Free energy of a spin-2 Heisenberg cluster of five sites

Quantum spins a, b, c, d, e of size 2 have H = ΣJ S·S′ = a·b + a·e + b·e + c·d + c·e + d·e. With ħ and Boltzmann's constant 1, bound F = −T ln Z at T = 4.

Bounds are rounded outwards (lower ones down, upper ones up), and the gaps between them come from the printed numbers.

There are 5⁵ = 3125 states. With X = S(S + 1) = 6, the means mₙ of Hⁿ over them are m₁ = 0, m₂ = ΣJ²XX′/3 = (6×6²)/3 = 72 and, with two triangles, abe and cde, m₃ = (2/3)ΣΠ(JX) − ΣJ³XX′/6 = (2/3)(2×216) − 216/6 = 252. Exact integer traces give the next ones as 68016/5, 132972, 20485824/5, 320953164/5.

Adding angular momenta, (a·b + a·e + b·e) ≥ −9 and (c·d + c·e + d·e) ≥ −9, so H ≥ −18. Parallel spins give the ceiling 24.

Z/3125 is the mean over the spectrum of φ(x) = exp(−(1/4)x), whose derivatives alternate in sign. A Gauss, Radau or Lobatto rule replaces the spectrum by a few weighted nodes with the same first K moments. It fixes none, one or both of those two ends as nodes, and the others are the roots of an orthogonal polynomial. By Hermite's remainder it overestimates Z if it has a node at −18, and otherwise underestimates it.
K = 2: Radau gives (2/11) φ(−18) + (9/11) φ(4) ≈ 16.367 + 0.301, so F ≥ −43.443.
   Radau gives (8/9) φ(−3) + (1/9) φ(24) ≈ 1.882 + 0.0003, so F ≤ −34.718.
K = 3: Lobatto gives (4/37) φ(−18) + 0.8281 φ(1/2) + (3/47) φ(24) ≈ 9.73 + 0.73 + 0.0002, so F ≥ −41.580.
   Gauss, from the roots of 2x² − 7x − 144, gives 0.6010 φ((7 − √1201)/4) + 0.3990 φ((7 + √1201)/4) ≈ 3.3848 + 0.0295, so F ≤ −37.100.
K = 4: Radau, from the roots of 525x² − 4978x − 25238, gives 0.05358 φ(−18) + 0.6829 φ(−3.658) + 0.2635 φ(13.14) ≈ 4.823 + 1.704 + 0.010, so F ≥ −39.699.
   Radau, from the roots of 1050x² + 2606x − 56757, gives 0.45359 φ(−8.697) + 0.51555 φ(6.215) + 0.030860 φ(24) ≈ 3.990 + 0.109 + 8×10⁻⁵, so F ≤ −37.831.
K = 5: Lobatto, from the roots of x² − 2.5369x − 51.545, gives 0.03155 φ(−18) + 0.55332 φ(−6.0222) + 0.3927 φ(8.559) + 0.02247 φ(24) ≈ 2.840 + 2.494 + 0.046 + 6×10⁻⁵, so F ≥ −38.920.
   Gauss, from the roots of x³ − 8.918x² − 157.7x + 390.1, gives 0.3252 φ(−10.23) + 0.5515 φ(2.258) + 0.1233 φ(16.89) ≈ 4.196 + 0.314 + 0.002, so F ≤ −38.215.
K = 6: Radau, from the roots of x³ − 15.493x² − 95.374x + 706.19, gives 0.018666 φ(−18) + 0.4333 φ(−7.899) + 0.4666 φ(4.812) + 0.08144 φ(18.58) ≈ 1.680 + 3.122 + 0.140 + 0.001, so F ≥ −38.581.
   Radau, from the roots of x³ + 0.180957x² − 135.138x − 101.742, gives 0.237976 φ(−11.3226) + 0.5183 φ(−0.7553) + 0.2283 φ(11.90) + 0.01543 φ(24) ≈ 4.035 + 0.626 + 0.012 + 4×10⁻⁵, so F ≤ −38.355.

Twenty traces took 6 s. Gaps are relative to −T ln 3125 − F, which is 6.24 at the last row's midpoint, and K = 11 is skipped.
K | F ≥ | F ≤ | gap
6 | −38.581 | −38.355 | 3.6%
7 | −38.467 | −38.403 | 1.0%
8 | −38.436 | −38.419 | 0.27%
9 | −38.4267 | −38.4229 | 0.061%
10 | −38.42492 | −38.42406 | 0.014%
12 | −38.424363 | −38.424331 | 0.00051%
13 | −38.4243448 | −38.4243395 | 8.5×10⁻⁵%
For the lower bound at K = 6, the bond-by-bond floor −36 gives −39.743, and the floor −16.01 from a certified diagonalization gives −38.527.

The susceptibility has χT = tr M²e^(−H/T)/Z, with M = ΣSᶻ. The same rules bound that trace, on the spectrum weighted by M², and it is divided by the opposite bound on Z. The mean of M² over all states is ΣX/3 = 10, that of M²H is (2/9)ΣJXX′ = 48, and higher powers of H give 1016, 65304/5, 1370056/5, 24600216/5. With K = 12:
T | F ≥ | F ≤ | χT ≥ | χT ≤
16 | −130.828 | −130.827 | 7.551 | 7.552
8 | −68.151 | −68.150 | 6.009 | 6.010
4 | −38.425 | −38.424 | 4.418 | 4.420
2 | −25.111 | −25.100 | 3.19 | 3.24
1 | −19.86 | −19.44 | 1.43 | 4.28